An image state above a dielectric film

A film of thickness d = 20 and permittivity 2 lies on a substrate of permittivity 6, so v = (1/12)/z + (1/9)Σ (−1/6)ⁿ⁻¹/(z + 20n) over n ≥ 1. In atomic units H = −½ d²/dz² + V on the continuum z > 0, with a hard wall at 0 and V = −v. Enclose E, the third level.

Bounds are rounded outwards (lower ones down, upper ones up), and coefficients so as to raise the parabola. Gaps and percentages come from the printed numbers.

Near 0, v ≈ (1/12)/z + 0.005138, and far out v ≈ (5/28)/z − (80/49)/z². Since V ≥ −(5/28)/z, the Coulomb level with two nodes, n = 3, gives E ≥ −(5/28)²/(2·3²) = −25/14112. V is concave in z², so it lies below the parabola −0.001396 + 0.00000001393z² that touches at z = 180. Its frequency is ω = √0.00000002786, so E ≤ −0.001396 + 5.5ω ≤ −0.000477.

Some values, each from the unrounded v:
z | z·v | V | parabola
3 | 0.0967 | −0.0322 | −0.00140
10 | 0.117 | −0.0117 | −0.00139
30 | 0.143 | −0.00477 | −0.00138
50 | 0.154 | −0.00307 | −0.00136
80 | 0.161 | −0.00202 | −0.00131
100 | 0.164 | −0.00164 | −0.00126
200 | 0.171 | −8.55e-4 | −8.39e-4
300 | 0.173 | −5.78e-4 | −1.42e-4
500 | 0.175 | −3.51e-4 | 0.00209

Temple's E ≥ ⟨H⟩ − variance/(ρ − ⟨H⟩) needs a floor ρ under all but three levels. Counting nodes in a staircase below V gives ρ = −0.000742.

Lehmann's and Ritz's bounds from z (1 + (α − 1/12)z)exp(−αz), with a geometric sequence of α chosen afresh in each row. The moments (uncertified) are Ritz's, and the variance is that of the mixture with the highest Temple bound. Gaps are relative to the binding at the best upper bound.
functions | first α | ratio | ⟨z⟩ | ⟨v⟩ | variance | lower | upper | gap/binding | seconds, given the α
3 | 0.039 | 1.3 | 111 | 0.00201 | 2.1e-9 | −0.0011815 | −0.0011765 | 0.0042 | 0.02
4 | 0.04 | 1.3 | 107 | 0.00213 | 1.7e-10 | −0.00117904 | −0.00117864 | 3.4e-4 | 0.03
5 | 0.03 | 1.3 | 106 | 0.00214 | 2.1e-10 | −0.00117895 | −0.00117879 | 1.4e-4 | 0.03
7 | 0.03 | 1.2 | 106 | 0.00214 | 1.9e-12 | −0.0011788111 | −0.0011788075 | 3.1e-6 | 0.04
10 | 0.03 | 1.2 | 106 | 0.00214 | 2.2e-15 | −0.0011788085752 | −0.0011788085707 | 3.8e-9 | 0.04

So −0.0011788085752 ≤ E ≤ −0.0011788085707. Half of the variance comes from z < 25 with three functions, and from z < 57 with 10. Relative to the binding energy, the earlier lower bound falls short of the best upper one by 50% (Coulomb). The state is bound by about 32.1 meV, 5.6 nm above the wall on average.

Some low levels:
level | parabola | lower | upper
1 | −0.00385 | −0.0063961 | −0.0063960
2 | −0.00106 | −0.0022609 | −0.0022608
3 | −0.000477 | −0.0011789 | −0.0011788
4 | −0.000268 | −0.0007258 | −0.0007257
The first two levels' upper bounds give binding energies in the ratio 2.8, against 4 for 1/z.